A Delsarte–Yudin test of the harmonic frame {0, 1, 2, 3, 4, 6} modulo 8 as a ground state of 1/r² on ℂP⁵

N = 8 pure states of a system with 6 levels act as classical particles. Unit vectors x and y have the distance r = √(1 − |⟨x,y⟩|²). The energy E sums 1/r² over all 28 pairs, and E₀ is its minimum. The candidate is the states with amplitudes ω^(ja)/√6, where ω = exp(2πi/8), a runs over 0, 1, 2, 3, 4, 6, and j = 0, …, 7.

Bounds are rounded outwards (lower ones down, upper ones up). Unlike other decimals, differences from a bound (also as percentages) use its printed value, and shares of the slack are rounded so that they add up.

Among the a, the differences 1, 2, …, 4 modulo 8 occur 4, 5, 4, 4 times. So |Σ ω^(ja)|² = 2, 0, 2, 4 for j = 1, …, 4, and dividing by 36 gives the squared overlaps.

With t = |⟨x,y⟩|², a pair has f(t) = 1/(1 − t). The zonal polynomials of ℂP⁵ are P₁ = (6t − 1)/5, P₂ = (28t² − 14t + 1)/15, P₃ = (120t³ − 108t² + 24t − 1)/35, P₄ = (495t⁴ − 660t³ + 270t² − 36t + 1)/70, … Decimals are calculated from unrounded values, and then rounded.
t | partners n | f | P₁ | P₂ | P₃ | P₄
0 | 2 | 1 | −1/5 | 1/15 | −1/35 | 1/70
1/18 | 4 | 18/17 | −2/15 | 5/243 | 1/1701 | −3209/816480
1/9 | 1 | 9/8 | −1/15 | −17/1215 | 121/8505 | −181/25515
So E/N = ½ Σ n f = 1001/272. The candidate's structure factors S_k = 1 + Σ n P_k are S₁ = 0, S₂ = 292/243, S₃ = 544/567, S₄ = 41059/40824, so it's a 1-design. Any configuration's S_k are sums of squares, and for h = Σ c_k P_k,
2E/N = 8c₀ − h(1) + Σ n (f − h) + Σ_(k≥1) c_k S_k.
A bound needs h ≤ f and c₁, c₂, … ≥ 0.

Interpolating f at its own 0, 1/18, 1/18, 1/9, 1/9 gives Newton coefficients 1, 18/17, 324/289, 729/578, 6561/4624, and h = 45965/36992 + (118809/73984) P₁ + 1.490862 P₂ + (15309/18496) P₃ + (5103/25432) P₄. It proves E₀/N ≥ 2.286, and misses the candidate by (c₂S₂ + c₃S₃ + c₄S₄)/2 ≈ 1.39.

With S₁ = 0 the 7 partners have the mean t = 1/21, so Jensen's inequality suggests a tangent there. At t = 1/21, f = 21/20 and f′ = 441/400, so the tangent is h = 189/160 + (147/160) P₁. The slack f − h = (441/400)(t − 1/21)²/(1 − t) is nonnegative on [0, 1). Hence E₀/N ≥ (8c₀ − h(1))/2 = (8 × 189/160 − 21/10)/2, and
3.67500 ≤ E₀/N ≤ 3.68015.

These bounds differ by 0.00515, which is 0.74% of the 0.695 saved over random positions. Of the slack, 48.6% comes from t = 0, 2.8% from t = 1/18 and 48.6% from t = 1/9. The candidate is not a ground state: numerical descent reaches a verified E/N ≤ 3.67710, which is below the candidate's E/N by 0.00305, or 59% of the gap. So 3.67500 ≤ E₀/N ≤ 3.67710.